Lower bounds from smaller clusters, for charges (+3, +3, −2, −2, −2) of masses (1, 1, 1, 1, 1) in a plane

Five point charges move in a continuous plane, with H = Σ pᵢ²/2mᵢ + Σᵢ<ⱼ qᵢqⱼ/rᵢⱼ and ħ = 1. Particles 1 to 5 have charges +3, +3, −2, −2, −2 and masses 1, 1, 1, 1, 1. E is the bottom of the spectrum, at zero total momentum. No exclusion principle is imposed, as if identical particles were bosons or all had different internal states. Labels such as 13 name groups of particles. Bound E by splitting H.

Bounds are rounded outwards (lower ones down, upper ones up). Gaps, and percentages of them, come from the printed numbers.

If H is split into pieces, E is at least the sum of their ground energies. An attraction −g/r with kinetic energy νk²/2, where the momentum k is conjugate to the separation, has the ground energy −2g²/ν. An isolated pair has ν = 1/mᵢ + 1/mⱼ:
attracting pairs | g | ν | energy alone
13, 14, 15, 23, 24, 25 | 6 | 2 | −36

Drop the repulsions (12, 34, 35, 45) and divide each particle's kinetic energy equally among its attractions. Rounded down, the pairs get ν₁₃ = ν₁₄ = ν₁₅ = ν₂₃ = ν₂₄ = ν₂₅ = 5/6, so E ≥ −2[6 × 36/(5/6)] = −518.40. Tuning the shares was found to gain under 1%.

At zero total momentum p₁ can be eliminated, and any combination Σcₙpₙ with cⱼ − cᵢ = 1 (and c₁ = 0) is conjugate to the separation of i and j. A semidefinite program picks
k₁₃ = 0.51p₂ + p₃ + 0.376p₄ + 0.376p₅, ν₁₃ = 1.281
k₁₄ = 0.51p₂ + 0.376p₃ + p₄ + 0.376p₅, ν₁₄ = 1.281
k₁₅ = 0.51p₂ + 0.376p₃ + 0.376p₄ + p₅, ν₁₅ = 1.281
k₂₃ = −0.51p₂ + 0.49p₃ − 0.134p₄ − 0.134p₅, ν₂₃ = 1.281
k₂₄ = −0.51p₂ − 0.134p₃ + 0.49p₄ − 0.134p₅, ν₂₄ = 1.281
k₂₅ = −0.51p₂ − 0.134p₃ − 0.134p₄ + 0.49p₅, ν₂₅ = 1.281
To three decimals, Σνk² is 1.999p₂² + 1.997p₃² + 1.997p₄² + 1.997p₅² + 1.999p₂·p₃ + 1.999p₂·p₄ + 1.999p₂·p₅ + 1.998p₃·p₄ + 1.998p₃·p₅ + 1.998p₄·p₅, and twice the kinetic energy is 2p₂² + 2p₃² + 2p₄² + 2p₅² + 2p₂·p₃ + 2p₂·p₄ + 2p₂·p₅ + 2p₃·p₄ + 2p₃·p₅ + 2p₄·p₅. Unrounded, the latter minus the former is positive semidefinite. So E ≥ −2[6 × 36/1.281] ≥ −337.24.

A triple can also keep part of a repulsion. Each takes a positive part of the kinetic form, which fixes its three ν (rounded here, with their shares of the isolated values; the rest of each is spent in triples that lack that pair). Its energy is at least inf (hφ)/φ for its Hamiltonian h and any φ > 0 (Barta). Here log φ is a polynomial of 255 terms in compactified distances, and Bernstein expansions verify the infimum. With optimized shares:
134 (and likewise 135, 145, 234, 235, 245): potential −1.62/r₁₃ − 1.62/r₁₄ + 2/r₃₄, with ν₁₃ = 0.4444 (22%), ν₁₄ = 0.4444 (22%), ν₃₄ = 0.0838 (4.2%). Its pair 13 alone would have −11.81, and the triple is above −12.683.
123 (and likewise 124, 125): potential −2.76/r₁₃ − 2.76/r₂₃ + 3/r₁₂, with ν₁₃ = 0.8289 (41%), ν₂₃ = 0.8289 (41%), ν₁₂ = 0.1003 (5.0%). Its pair 13 alone would have −18.38, and the triple is above −21.777.
So E ≥ −6 × 12.683 − 3 × 21.777 ≥ −141.43.

From above, 300 correlated Gaussians give E ≤ −102.92, in ball arithmetic. Relative to that energy:
pieces | E ≥ | gap | seconds
pairs, equal shares | −518.40 | 404% | –
pairs, mixed momenta | −337.24 | 228% | 0.02
triples | −141.43 | 37% | 110
Thus −141.43 ≤ E ≤ −102.92, from the row for triples. Triples close 84% of the gap that pairs leave.

The rest is uncertified. The triples' own trial energies add up to −140.31, so up to about 2.9% of their gap comes from bounding them, and the rest from the splitting. With the repulsions dropped, the best triples would give about −322. In the Gaussian state the repulsion is 47.9 (12) and 67.4 (34, 35, 45), or 49% of the pairs' gap of 234.32. Each triple's mean in that state exceeds its bound. The last column is the loss, relative to |E|, of the best splitting without that triple and its copies.
triple | mean | excess, over all copies | loss without it
134 (×6) | −8.293 | 26.340 | 74%
123 (×3) | −17.723 | 12.162 | 57%

The relaxations' optimal ⟨1/r⟩, beside the Gaussian state's:
pairs | coupling | pairs' optimum | triples' optimum | Gaussians
12 | +9 | dropped | 4.5 | 5.32
13, 14, 15, 23, 24, 25 | −6 | 18.7 | 10 | 8.92
34, 35, 45 | +4 | dropped | 4.1 | 5.62